A donor in a flat parabolic wire and a perpendicular magnetic field

The confinement has ω_x = 2, and B = 2 lies along z. In effective atomic units and without spin, H = ½(p + A)² + 2x² − 1/r, with A = (0, 2x). Enclose E, the lowest level with even parity under (x, y) → (−x, −y), in the 2D continuum.

Bounds, including intermediate ones, are rounded outwards (lower ones down, upper ones up). Gaps and percentages come from the printed numbers.

Expanded, H = H₀ − 1/r with H₀ = ½p² + 4x² + 2x p_y. Its normal modes have Ω⁴ − 8Ω² = 0, or Ω = 0 and 2.828. So its spectrum in the sector starts at E₀ ≈ 1.414.

By the diamagnetic inequality, 0.47(p + A)² − 1/r ≥ −2/0.94. The rest of H is at least 0.252, so E ≥ −1.876. Giving 0.245p² to the attraction puts its level n = 1/2 at −2/0.49. Then H₀ − 0.245p² has Ω⁴ − 4.08Ω² = 0, or Ω = 0 and 2.0199, so it's at least 1.009. Together, E ≥ −3.073. From above, the trial function e^(−λr) with n, m = 1/2, 0 has ⟨H⟩ = 0.5λ² − 2λ + 3/λ², and λ = 2.4 gives E ≤ −1.399.

To prove E ≥ ε, show that H − ε has no negative eigenvalue. For a share t of the kinetic energy, write H − ε = [t(p² + λ²)/2 − 1/r] + W. The bracket is diagonal in the Sturmians, which are Coulomb functions with the common exponent λ and ⟨1/r⟩ = 1. Its entries are tλn − 1, with n = radial nodes + |m| + ½, so only the first few are negative. If W ≥ 0, then W ≥ WP(PWP)⁻¹PW for any projector P (Aronszajn), and with P on a few Sturmians that leaves a finite matrix. For one function φ, with w = ⟨s, Wφ⟩ on each Sturmian s, the determinant changes sign, so that one negative eigenvalue is lifted, if ⟨φ, Wφ⟩ + Σw²/(tλn − 1) < 0. Sturmians left out of a table have w = 0.

Take t = 0.443, λ = 3.5 and ε = −1.663. Then H₀ − 0.2215p² has Ω⁴ − 4.456Ω² = 0, or Ω = 0 and 2.1109, so it's at least 1.0554. That is at least ε + tλ²/2 = 1.050375, so W ≥ 0. For the single Sturmian φ with n, m = 1/2, 0,
  Wφ = [0.97475/r − 4.462 + 4x² + 2x p_y]φ.
The table has each operator's element between s and φ at λ = 1. By scaling, w is their sum with the weights −4.462/3.5 ≈ −1.27486, 4/3.5³ ≈ 0.0932945 and 2/3.5 ≈ 0.571429, plus 0.97475 for s = φ.
s (n, m) | overlap | x² | x p_y | w | tλn − 1 | w²/(tλn − 1)
1/2, 0 | 1/2 | 3/8 | 0 | 0.37231 | −0.22475 | −0.61675
3/2, 0 | −1/2 | −9/8 | 0 | 0.53247 | 1.32575 | 0.21386
5/2, 0 | 0 | 9/8 | 0 | 0.10496 | 2.87625 | 0.0038302
5/2, 2 | 0 | 5√6/16 | √6/8 | 0.24638 | 2.87625 | 0.021105
5/2, −2 | 0 | 5√6/16 | −√6/8 | −0.10355 | 2.87625 | 0.0037280
7/2, 0 | 0 | −3/8 | 0 | −0.034985 | 4.42675 | 2.76e-4
7/2, 2 | 0 | −√30/16 | 0 | −0.031937 | 4.42675 | 2.30e-4
7/2, −2 | 0 | −√30/16 | 0 | −0.031937 | 4.42675 | 2.30e-4
The last column and ⟨φ, Wφ⟩ = 0.37231 add up to −0.0012 < 0. That lifts the bracket's only negative entry, so E ≥ −1.663.

Now P takes all Sturmians with n ≤ N. The upper bound is Rayleigh–Ritz's in the same shells, with its own λ, and both are checked in interval arithmetic.
N | functions | λ | t | lower | upper | gap/binding | seconds, given λ
1/2 | 1 | 3.5 | 0.443 | −1.661 | −1.39 | 0.090 | 0.01
3/2 | 2 | 3.5 | 0.438 | −1.628 | −1.45 | 0.059 | 0.01
5/2 | 5 | 3.5 | 0.434 | −1.5953 | −1.569 | 0.0088 | 0.01
9/2 | 13 | 3.5 | 0.433 | −1.5900 | −1.5869 | 0.0010 | 0.02
13/2 | 25 | 4 | 0.34 | −1.58922 | −1.58864 | 1.9e-4 | 0.01
19/2 | 50 | 4 | 0.342 | −1.588889 | −1.588842 | 1.6e-5 | 0.03
27/2 | 98 | 5 | 0.22 | −1.5888604 | −1.5888585 | 6.3e-7 | 0.02
With E₀ ≈ 1.41421356, the binding energy obeys 3.0030720 ≤ E₀ − E ≤ 3.0030740, and relative gaps use its lower end. The earlier lower bounds fall short of the best upper one by 9.6% (diamagnetic inequality), 49% (shared kinetic energy) and 2.5% (one-function projection).

Perturbation theory from −2 adds 0.75 at first order, and −159/256 (|m| = 0) and −133/256 (|m| = 2) at second order. Its total, −2.391, is below the best lower bound by 27% of the binding energy.

Keeping only the lowest angular momenta, at N = 19/2 and the same λ, with t searched afresh:
max abs(m) | its weight in ψ at N = 27/2 (uncertified) | lower | upper
0 | 0.98265 | −1.628 | −1.45
2 | 0.01657 | −1.5925 | −1.5803
4 | 7.2e-4 | −1.58938 | −1.58801
6 | 5.3e-5 | −1.588956 | −1.58875

The best Ritz function's moments (uncertified), with the first trial's in brackets, are ⟨1/r⟩ ≈ 4.53 (4.80), ⟨x²⟩ ≈ 0.108 (0.130), ⟨y²⟩ ≈ 0.140 (0.130) and ⟨L_z⟩ ≈ 0.0273 (0).

Other levels, bounded the same way:
sector | level | lower | upper | level − E ≥ | ≤
odd m | 1 | 0.7865 | 0.7883 | 2.3753 | 2.3772

The sector's lowest level of H + gx² is concave in g, and its slope is the mean ⟨x²⟩. So the chords between lower bounds at ±g and E ≤ −1.5888585 enclose that mean.
g | lower at g | lower at −g | mean ≥ | ≤
0.6 | −1.5257513 | −1.6558862 | 0.1051 | 0.1118
0.06 | −1.5823883 | −1.5953714 | 0.10783 | 0.10855
0.006 | −1.5882115 | −1.5895098 | 0.10783 | 0.10855